Boundary terms in a cluster bound for the t–J model on a chain with four-rings, pentagons and four sites per cell at n = 7/8

Spin-½ electrons move on an infinite one-dimensional lattice with sites A, B, C and D in each cell, and the operators c are projected so that no site is doubly occupied. Each cell's bonds, with the far end's cell offset in brackets, are of five types:
  α: A–B, A–D(1)
  β: A–C
  γ: B–D
  δ: A–A(1)
  ζ: D–B(1)
Coordination numbers are 5 for A, 3 for B and D, and 1 for C.

  H = Σ_bonds [−t T_ij + J(S_i·S_j − (1/4) n_i n_j)],

with T_ij = Σ_σ (c†_iσ c_jσ + h.c.), n_i = n_i↑ + n_i↓ and S_i the spin at i. Here t = −1 and J = 0.4. There are n = 7/8 electrons per site, or 7/2 per cell, and e is the ground-state energy per site.

Take the cluster A0 A1 B1 C1 D1 A2 B2 D2, with sites numbered 1 to 8 in that order. Sites are named by position, so B1 is site B of cell 1. Which equalities between the means of equivalent operators raise its lower bound on e most, once the weights of H's own terms are optimized?

Bounds are rounded outwards (lower ones down, upper ones up). Gaps and percentages come from the printed numbers.

Averaging a ground state over the lattice's symmetries keeps its energy and gives equivalent terms equal means. The equivalent sites are B ~ D. So if a cluster operator h has the same total coefficient, for each type of term, as one cell of H − μ Σ n_i, then 4e − 3.5μ = ⟨h⟩, which is at least the lowest level λ of h over all sectors of particle number and Sᶻ. Each bound has its own best μ, and a cluster's means refer to a mixture of the lowest states of h with the right density. The cluster has the bonds α 15 23 28 67, β 24, γ 35 78, δ 12 26, ζ 57. Equal weights give
  h = 0.5(T_12 + T_15 + T_23 + T_26 + T_28 + T_35 + T_67 + T_78) + (T_24 + T_57) + 0.2(S_1·S_2 + S_1·S_5 + S_2·S_3 + S_2·S_6 + S_2·S_8 + S_3·S_5 + S_6·S_7 + S_7·S_8) − 0.05(n_1 n_2 + n_1 n_5 + n_2 n_3 + n_2 n_6 + n_2 n_8 + n_3 n_5 + n_6 n_7 + n_7 n_8) + 0.4(S_2·S_4 + S_5·S_7) − 0.1(n_2 n_4 + n_5 n_7) − μ[(1/3)(n_1 + n_2 + n_6) + 0.5(n_3 + n_5 + n_7 + n_8) + n_4],
and e ≥ −0.6396 at μ ≈ 1.59. The largest sector has 560 states. Some of the means that should agree are (uncertified)
  T_15 −0.312, T_23 −0.184;
  S_1·S_5 −0.209, S_2·S_3 −0.177;
  n_1 n_5 0.638, n_2 n_3 0.729;
  n_1 0.871, n_2 0.797;
  n_3 0.928, n_5 0.762.
The optimized weights, at μ = 1.54, round to
  h = 0.86(T_15 + T_67)/2 + 1.14(T_23 + T_28)/2 + T_24 + (T_35 + T_78)/2 + (T_12 + T_26)/2 + T_57 + 0.36(S_1·S_5 + S_6·S_7)/2 + 0.44(S_2·S_3 + S_2·S_8)/2 + 0.4 S_2·S_4 + 0.4(S_3·S_5 + S_7·S_8)/2 + 0.4(S_1·S_2 + S_2·S_6)/2 + 0.4 S_5·S_7 − 0.19(n_1 n_5 + n_6 n_7)/2 − 0.01(n_2 n_3 + n_2 n_8)/2 − 0.1 n_2 n_4 − 0.1(n_3 n_5 + n_7 n_8)/2 − 0.1(n_1 n_2 + n_2 n_6)/2 − 0.1 n_5 n_7 − 0.36(n_1 + n_6)/2 − 1.18 n_2 − 0.93(n_3 + n_8)/2 − 2.15(n_5 + n_7)/2 − 1.54 n_4.
With 0, 1, 2, … electrons the lowest levels are about 0.00, −2.64, −4.93, −6.35, −7.28, −7.77, −7.853, −7.853, −7.60. The proved minimum gives e ≥ [−7.8534 + 1.54 × 3.5]/4 ≥ −0.6159. A separate certificate, not shown, has less rounded coefficients, and its own minimum over all particle numbers gives −0.6158.

Upper bounds come from trial states. Uncorrelated sites, filled at random, have energy −147/1280. A Fermi sea with one fixed spin direction on each site in a tripled cell (a net spin of 0.19 per site, densities that differ by up to 0.27 on equivalent sites) gives e ≤ −0.4045. Matrix-product states of bond dimension 16, 40 and 100 give e ≤ −0.5527, −0.5605 and −0.5621. A gap is the distance from a lower bound to −0.5621, relative to the energy −147/1280 + 0.5621 ≈ 0.4473 gained over the uncorrelated sites.

If operators F and G are equivalent in the lattice, a multiple of F − G may be added to h, and the best one forces ⟨F⟩ = ⟨G⟩. Below, operators are averaged over the permutations generated by (1 6)(3 8)(5 7). We write S_ij = ½ c†_i σ c_j + h.c. (σ being the Pauli matrices). For the five types of operator whose means disagree most, among simple ones on up to three orbitals, imposing just the most violated relation gives
  T_25 − T_13, with mean 0.303: e ≥ −0.5988;
  n_3 T_25 − n_5 T_13, with mean 0.301: e ≥ −0.5990;
  n_1 T_25 − n_2 T_13, with mean 0.299: e ≥ −0.5990;
  S_1·S_3 − S_2·S_5, with mean 0.150: e ≥ −0.6046;
  S_5·S_12 − S_3·S_12, with mean 0.129: e ≥ −0.6055.
Each step below makes such trials and keeps the best, reoptimizing all coefficients. An arrow is a translation, and ~ another symmetry.
step | F | G | their sites | ⟨F⟩, ⟨G⟩ before | both after | lower bound | its rise as a share of the starting gap
1 | T_25 | T_13 | A1 D1 ~ A0 B1 | 0.080, −0.223 | −0.032 | −0.5988 | 32%
2 | S_3·S_25 | S_5·S_13 | B1 A1 D1 ~ D1 A0 B1 | −0.034, −0.050 | −0.040 | −0.5984 | 0.7%
3 | S_5·S_23 | S_3·S_15 | D1 A1 B1 ~ B1 A0 D1 | 0.055, 0.036 | 0.044 | −0.5982 | 0.4%
4 | S_1·S_3 | S_2·S_5 | A0 B1 ~ A1 D1 | 0.060, 0.018 | 0.013 | −0.5979 | 0.6%
5 | n_1 S_3·S_5 | n_2 S_3·S_5 | A0 B1 D1 ~ A1 B1 D1 | −0.135, −0.143 | −0.135 | −0.5978 | 0.2%
6 | S_1·S_25 | S_2·S_13 | A0 A1 D1 ~ A1 A0 B1 | −0.074, −0.084 | −0.086 | −0.5975 | 0.6%
7 | n_1 S_2·S_5 | n_2 S_1·S_3 | A0 A1 D1 ~ A1 A0 B1 | 0.031, 0.023 | 0.029 | −0.5973 | 0.4%
8 | S_2·S_35 | S_1·S_35 | A1 B1 D1 ~ A0 B1 D1 | 0.013, −0.002 | 0.003 | −0.5971 | 0.4%
9 | S_2·S_15 | S_1·S_23 | A1 A0 D1 ~ A0 A1 B1 | 0.036, 0.028 | 0.034 | −0.5969 | 0.4%

Optimizing the weights of H's terms imposes 5 relations and gives −0.6158. Whole families add to that:
family | more relations | lower bound | share of that gap closed
+ S_k·S_ij | 6 | −0.5981 | 33%
+ n_k T_ij | 6 | −0.5988 | 32%
+ T_ij | 1 | −0.5988 | 32%
+ n_k S_i·S_j | 6 | −0.6012 | 27%
+ S_i·S_j | 1 | −0.6046 | 21%
+ n_i n_j | 1 | −0.6157 | 0.2%
+ n_k n_i n_j | 2 | −0.6157 | 0.2%
+ the families on up to two orbitals together | 3 | −0.5985 | 32%
+ the families on up to three orbitals together | 23 | −0.5967 | 36%
The single families' largest mismatches at the optimized weights are S_5·S_12 0.084 against S_3·S_12 −0.045; n_3 T_25 0.074 against n_5 T_13 −0.227; T_25 0.080 against T_13 −0.223; n_5 S_1·S_3 0.128 against n_3 S_2·S_5 0.036; S_1·S_3 0.150 against S_2·S_5 −0.0003; n_2 n_5 0.684 against n_1 n_3 0.682; n_1 n_2 n_5 0.514 against n_1 n_2 n_3 0.513.
The last row took 0.8 s from a warm start, and the nine chosen relations reach 99% of its gain over their starting point.

The gap 0.0346 of the best bound splits among the terms of H by the difference of their uncertified means:
term | coefficient per site | mean in the bound | in the best trial state | part of the gap
T_ij on α bonds | 0.5 | −0.2634 | −0.2445 | 0.009
S_i·S_j on α bonds | 0.2 | −0.0793 | −0.1135 | −0.007
n_i n_j on α bonds | −0.05 | 0.6548 | 0.6696 | −0.001
T_ij on β bonds | 0.25 | −0.2144 | −0.1932 | 0.005
S_i·S_j on β bonds | 0.1 | −0.2606 | −0.2823 | −0.002
n_i n_j on β bonds | −0.025 | 0.7044 | 0.7326 | −0.001
T_ij on γ bonds | 0.25 | −0.1266 | −0.1581 | −0.008
S_i·S_j on γ bonds | 0.1 | −0.2353 | −0.1872 | 0.005
n_i n_j on γ bonds | −0.025 | 0.7994 | 0.7738 | 0.001
T_ij on δ bonds | 0.25 | −0.4175 | −0.3124 | 0.026
S_i·S_j on δ bonds | 0.1 | −0.1496 | −0.1008 | 0.005
n_i n_j on δ bonds | −0.025 | 0.5171 | 0.5770 | −0.001
T_ij on ζ bonds | 0.25 | −0.1807 | −0.1943 | −0.003
S_i·S_j on ζ bonds | 0.1 | −0.4656 | −0.4084 | 0.006
n_i n_j on ζ bonds | −0.025 | 0.7968 | 0.7721 | 0.001

Result: −0.5967 ≤ e ≤ −0.5621, a gap of 7.7%. The lower bound comes from adding the families on up to three orbitals together, by a separate certificate that is not shown. The best mean-field energy found, −0.4045, is too high by 0.1576 to 0.1922.